Choosing moments to bound the energy of a C₁₀H₈ anion with one triangle and one pentagon in the Hubbard model

The neutral parent is C₁₀H₈, with the SMILES C=C1C(=C)C1=C1C=CC=C1. Its 10 carbons, numbered in that order, have one π orbital each, and the 11 bonds are 1–2–3–4, 5–6–7–8–9–10, 2–5, 3–5 and 6–10. The Hamiltonian is H = −Σ tᵢⱼhᵢⱼ + U Σ nᵢ↑nᵢ↓, where hᵢⱼ = Σσ (c†ᵢσ cⱼσ + h.c.) hops along a bond. The hopping tᵢⱼ is 1.1 on 1–2, 3–4, 5–6, 7–8 and 9–10, and 0.9 on the other bonds, with U = 3.

E₀ is the lowest energy of this finite lattice model with 11 π electrons. Which of 10 families of constraints raise a lower bound on it most?

Bounds are rounded outwards (lower ones down, upper ones up). Unless stated otherwise, gaps and percentages come from the printed numbers.

The Hückel levels are −2.425, −1.898, −0.799, −0.738 (twice), 0.217, 1.119, 1.638 (twice) and 1.985, so 11 free electrons leave an open shell, with one in the orbital at 0.217, at a total of −12.98. With the interaction, the best determinant found gives E₀ ≤ −4.2136, and a Lanczos vector of spin 1/2 over 52,920 determinants gives E₀ ≤ −5.4222. Their difference, 1.2086, serves as the correlation energy.

A ground state chosen with total Sᶻ = ½ makes the matrix ⟨A†B⟩ positive semidefinite for A, B in any list of operators, and has ⟨A†(Σnᵢ − 11)⟩ = ⟨A†(Sᶻ − ½)⟩ = 0, so the least ⟨H⟩ under these conditions is a lower bound. The first list has 1, cᵢσ, nᵢ, nᵢ↑nᵢ↓, cᵢ↑cᵢ↓, the spins Sᵢ and their adjoints. Averaging over the four permutations of the atoms that preserve H leaves 279 unknown moments, and the bound is −9.9750. No state has the optimal moments found. They make atom 2 empty, single and double with probabilities p₀ = 0.000, p₁ = 1.000 and p₂ = 0.000, for which Cauchy–Schwarz limits √(⟨h₁₂⟩² + ⟨h₂₃⟩² + ⟨h₂₅⟩²) to √(8p₁)(√p₀ + √p₂) = 0.00, yet they have √(1.619² + 0.671² + 0.844²) = 1.95.

At atom 2 the equations of motion are
  [c₂↑, H] = −1.1c₁↑ − 0.9c₃↑ − 0.9c₅↑ + 3n₂↓c₂↑,
  [n₂↓c₂↑, H] = 3n₂↓c₂↑ − 1.1(n₂↓c₁↑ − S⁻₂c₁↓ + c†₁↓c₂↑c₂↓) − 0.9(n₂↓c₃↑ − S⁻₂c₃↓ + c†₃↓c₂↑c₂↓) − 0.9(n₂↓c₅↑ − S⁻₂c₅↓ + c†₅↓c₂↑c₂↓).
They suggest some of these 10 candidates, each taken together with adjoints, spin-rotated images and i ↔ j:
- Hubbard operators: nᵢ↓cᵢ↑ on the 10 atoms
- bond hops: c†ᵢσ cⱼσ′ on the 11 bonds
- bond pairs: cᵢσ cⱼσ′ on the 11 bonds
- spin-dressed electrons: Sᶻᵢcⱼ↑ + S⁻ᵢcⱼ↓ on the 11 bonds
- charge-dressed electrons: nᵢcⱼ↑ on the 11 bonds
- spin twists: Sᵢ×Sⱼ on the 11 bonds
- distant charge dressings: nᵢcₖ↑ on the 13 pairs i, k two bonds apart
- distant pairs: cᵢσ cₖσ′ on the 13 pairs i, k two bonds apart
- three-site density matrices: ρ ⪰ 0 on the 14 connected triples
- stationarity conditions: ⟨[H, A†B]⟩ = 0, true of any eigenstate, for A and B of the form cᵢ↑ or nᵢ↓cᵢ↑

Each round tries every candidate left. The table gives the share of the remaining gap that it closes, and the best is kept. A row ends when its family is kept, and too large means over 3500 moments. We stop after six rounds. Figures for sets whose bounds aren't printed use unrounded values.

candidate | round 1 | round 2 | round 3 | round 4 | round 5 | round 6
Hubbard operators | 85%
bond hops | 80% | 11% | 5% | 4% | 1% | too large
bond pairs | 44% | 0% | 0% | 3% | 1% | 0.4%
spin-dressed electrons | <0.1% | 58%
charge-dressed electrons | 49% | 28% | 21% | 20%
spin twists | 0% | 0% | 0.3% | 0.2% | <0.1% | <0.1%
distant charge dressings | 1% | 11% | 5% | 6% | 12%
distant pairs | 0.4% | 0% | 1% | 0% | <0.1% | 0.1%
three-site density matrices | 75% | 42% | 30%
stationarity conditions | 0% | 1% | 3% | 11% | 9% | 8%

round | added | moments | largest block | seconds for the kept set | E₀ ≥ | gap/correlation energy
1 | Hubbard operators | 397 | 17 | 0.08 | −6.1004 | 56%
2 | spin-dressed electrons | 850 | 24 | 0.4 | −5.7049 | 23%
3 | three-site density matrices | 1845 | 24 | 2.8 | −5.6195 | 16%
4 | charge-dressed electrons | 2323 | 36 | 4.9 | −5.5805 | 13%
5 | distant charge dressings | 3218 | 49 | 9.7 | −5.5609 | 11%
6 | stationarity conditions | 3290 | 49 | 11 | −5.5494 | 11%

The spin-dressed electrons work together with the Hubbard operators: they raise the bound by under 0.001 in round 1, but by 0.3955 in round 2. Once the Hubbard operators are in, the gain from bond hops falls from 3.646 to 0.073. Leaving one family out of the final set multiplies its gap by 2.6 (Hubbard operators), 1.86 (spin-dressed electrons), 1.39 (three-site density matrices), 1.31 (charge-dressed electrons), 1.13 (distant charge dressings) and 1.09 (stationarity conditions).

Here are some uncertified moments of the optima found, beside the symmetry-averaged trial state's. Spin correlations are left out where the energy needn't fix them yet.

moment | round 1 | round 2 | round 6 | trial state
⟨n₁⟩ | 1.078 | 1.093 | 1.083 | 1.085
⟨n₂⟩ | 1.074 | 1.054 | 1.048 | 1.041
⟨n₅⟩ | 1.078 | 1.064 | 1.070 | 1.059
⟨n₆⟩ | 1.130 | 1.143 | 1.162 | 1.168
⟨n₇⟩ | 1.116 | 1.123 | 1.124 | 1.128
⟨n₁↑n₁↓⟩ | 0.134 | 0.162 | 0.158 | 0.165
⟨n₂↑n₂↓⟩ | 0.180 | 0.178 | 0.178 | 0.177
⟨n₅↑n₅↓⟩ | 0.158 | 0.174 | 0.185 | 0.190
⟨n₆↑n₆↓⟩ | 0.214 | 0.240 | 0.259 | 0.274
⟨n₇↑n₇↓⟩ | 0.191 | 0.212 | 0.219 | 0.229
⟨h₁₂⟩ | 1.368 | 1.400 | 1.407 | 1.434
⟨h₂₃⟩ | 0.670 | 0.633 | 0.596 | 0.551
⟨h₂₅⟩ | 0.737 | 0.746 | 0.740 | 0.743
⟨h₅₆⟩ | 1.060 | 1.065 | 1.067 | 1.063
⟨h₆₇⟩ | 0.898 | 0.902 | 0.894 | 0.904
⟨S₁·S₂⟩ | – | −0.404 | −0.408 | −0.414
⟨S₂·S₃⟩ | – | −0.082 | −0.051 | −0.037
⟨S₂·S₅⟩ | – | −0.117 | −0.106 | −0.102
⟨S₅·S₆⟩ | – | −0.209 | −0.192 | −0.174

The mean occupations per one-electron orbital, each rounded on its own, are:

level | round 1 | round 2 | round 6 | trial state
−2.425 | 1.995 | 1.944 | 1.938 | 1.930
−1.898 | 1.975 | 1.943 | 1.930 | 1.919
−0.799 | 1.813 | 1.870 | 1.888 | 1.914
−0.738 | 1.774 | 1.830 | 1.840 | 1.863
0.217 | 1.010 | 1.042 | 1.028 | 1.029
1.119 | 0.298 | 0.214 | 0.194 | 0.146
1.638 | 0.134 | 0.118 | 0.123 | 0.122
1.985 | 0.094 | 0.090 | 0.097 | 0.091

With the multipliers checked in interval arithmetic, the families kept give −5.5494 ≤ E₀ ≤ −5.4222. For other values of U, here is the bracket with the first list and Hubbard operators, and the share of it that one more family closes.

U | 1 | 2 | 4 | 8 | 16
E₀ ≤ | −10.143 | −7.631 | −3.473 | 2.669 | 12.088
E₀ ≥ | −10.263 | −8.019 | −4.408 | 1.151 | 10.261
bond hops | 2% | 8% | 11% | 8% | 4%
bond pairs | 0% | 0% | 0% | 0% | 0%
spin-dressed electrons | 56% | 58% | 58% | 59% | 61%
charge-dressed electrons | 42% | 34% | 24% | 25% | 41%
spin twists | 0% | 0% | 0% | 0% | 0%
distant charge dressings | 17% | 13% | 9% | 7% | 9%
distant pairs | 0% | 0% | 0% | 0% | 0%
three-site density matrices | 29% | 37% | 47% | 63% | 79%
stationarity conditions | 0.2% | 0.4% | 1% | 1% | 1%